Stark shift of anisole at 30 kV/cm

Treat anisole (SMILES COc1ccccc1), with the dihedral C–C–O–C near 0°, as a rigid rotor with principal axes a, b and c, ignoring nuclear spin and any torsion or inversion (whose tunnelling can average away a component of a real dipole). Its calculated dipole (B3LYP/def2-SVPD) is 0.78 D along the a axis and 1.04 D along the b axis. With no angular momentum about the field, a state is a function of the field's direction n = (x, y, z) in the frame (a, b, c). In GHz, with its rounded rotational constants, a coupling of 0.5034 per D·kV/cm and L = −i n×∇ on the unit sphere,

H = 5.03 L_x² + 1.55 L_y² + 1.2 L_z² − 11.8x − 15.7y.

Bound its lowest eigenvalue E, and how well 30 kV/cm orients the dipole. All claims are about this model, not about experiment.

Bounds, including derived ones and any figure marked "at least", are rounded outwards (lower ones down, upper ones up), and the field term's minimum is rounded down. Gaps and percentages come from the printed bounds.

The field term alone gives E ≥ −19.6401. To use the kinetic energy, take Barta's bound E ≥ min Hψ/ψ with ψ = exp(k·n). The linear part of this local energy is (2.75k_x − 11.8)x + (6.23k_y − 15.7)y, when k_z = 0, and the rest is −5.03(n×k)_x² − 1.55(n×k)_y² − 1.2(n×k)_z². Cancelling the linear part, with k ≈ (4.29, 2.52, 0), proves E ≥ −60.5, worse than before. The better choice k = (1.2, 1.06, 0) has

Hψ/ψ ≈ −8.5x − 9.096y − 1.348x² + 3.053xy − 1.728y² − 7.884z².

Add 7.89(x² + y² + z² − 1), which is zero, and complete the squares:

6.542(x + 0.2333y − 0.6497)² + 5.806(y − 0.6126)² + 0.006292z² − 12.83.

Done in exact fractions, this gives E ≥ −12.83.

From above, k = (1.5, 1.4, 0) has |⟨n⟩| = coth 2|k| − 1/(2|k|) = 0.756860, with |k| = 2.05183, and energy (0.756860/2.05183)(1.375·1.5² + 3.115·1.4² − 11.8·1.5 − 15.7·1.4). Hence E ≤ −11.24.

For a convergent ladder, keep the spherical harmonics up to J, and within the rest replace the field term by its minimum, about −19.6401. That lowers H and leaves only shell J + 1 coupled; higher shells lie above 1.2(J + 2)(J + 3) − 19.6401. At J = 0 the coupled levels solve E = −11.8²/[3(−16.89 − E)] − 15.7²/[3(−13.41 − E)], the rest of shell 1 lies at −13.06, and the bound is the least of all these.

J | lower | Ritz (upper) | gap/|E| | time
0 | −22 | 0 | 194% | 5 ms
1 | −16.0 | −9.2 | 60% | 5 ms
2 | −11.84 | −11.08 | 6.7% | 5 ms
3 | −11.369 | −11.333 | 0.32% | 6 ms
4 | −11.3522 | −11.3510 | 0.011% | 7 ms
5 | −11.351804 | −11.351780 | 0.00021% | 10 ms
6 | −11.351798 | −11.351797 | 8.8×10⁻⁶% | 10 ms

So the exponentials miss E by 13% from below and 0.98% from above, and the ladder passes them at J = 2 and J = 3. Second-order perturbation theory, −(11.8²/2.75 + 15.7²/6.23)/3 = −30.1, is too low by at least 18. Harmonic libration about the field, with quanta 6.866 and 12.18, gives half their sum less 19.6401, or −10.12, too high by at least 1.2. Taken alone, the dipole along a gives [−6.8189, −6.8188] and the dipole along b gives [−7.5921, −7.5920]; their sum is too low by at least 3.0.

E is concave in the field, and its slope against the relative field is −√(11.8² + 15.7²)⟨cos⟩, for the angle between dipole and field. At 29.7 and 30.3 kV/cm it is at least −11.20378 and −11.50007, against at most −11.35179 midway. So (−11.20378 + 11.35179)/0.01 ≤ √(11.8² + 15.7²)⟨cos⟩ ≤ (−11.35179 + 11.50007)/0.01, and for anisole ⟨cos⟩ lies in [0.7536, 0.7550]. The last Ritz state has ⟨n⟩ = (0.556, 0.526, 0), uncertified, for a dipole along (0.601, 0.799, 0). The next eigenvalue of this H, 2.75 above E without a field, lies in [−4.007069, −4.007059] by the last row's matrices, which is 7.34472 to 7.34474 above it.

Gaps and ratios use the printed bounds unless stated. Intermediate decimals and uncertified values are each rounded from full precision. The comparisons with E use the table's best bounds, which are tighter than the worked exponentials'.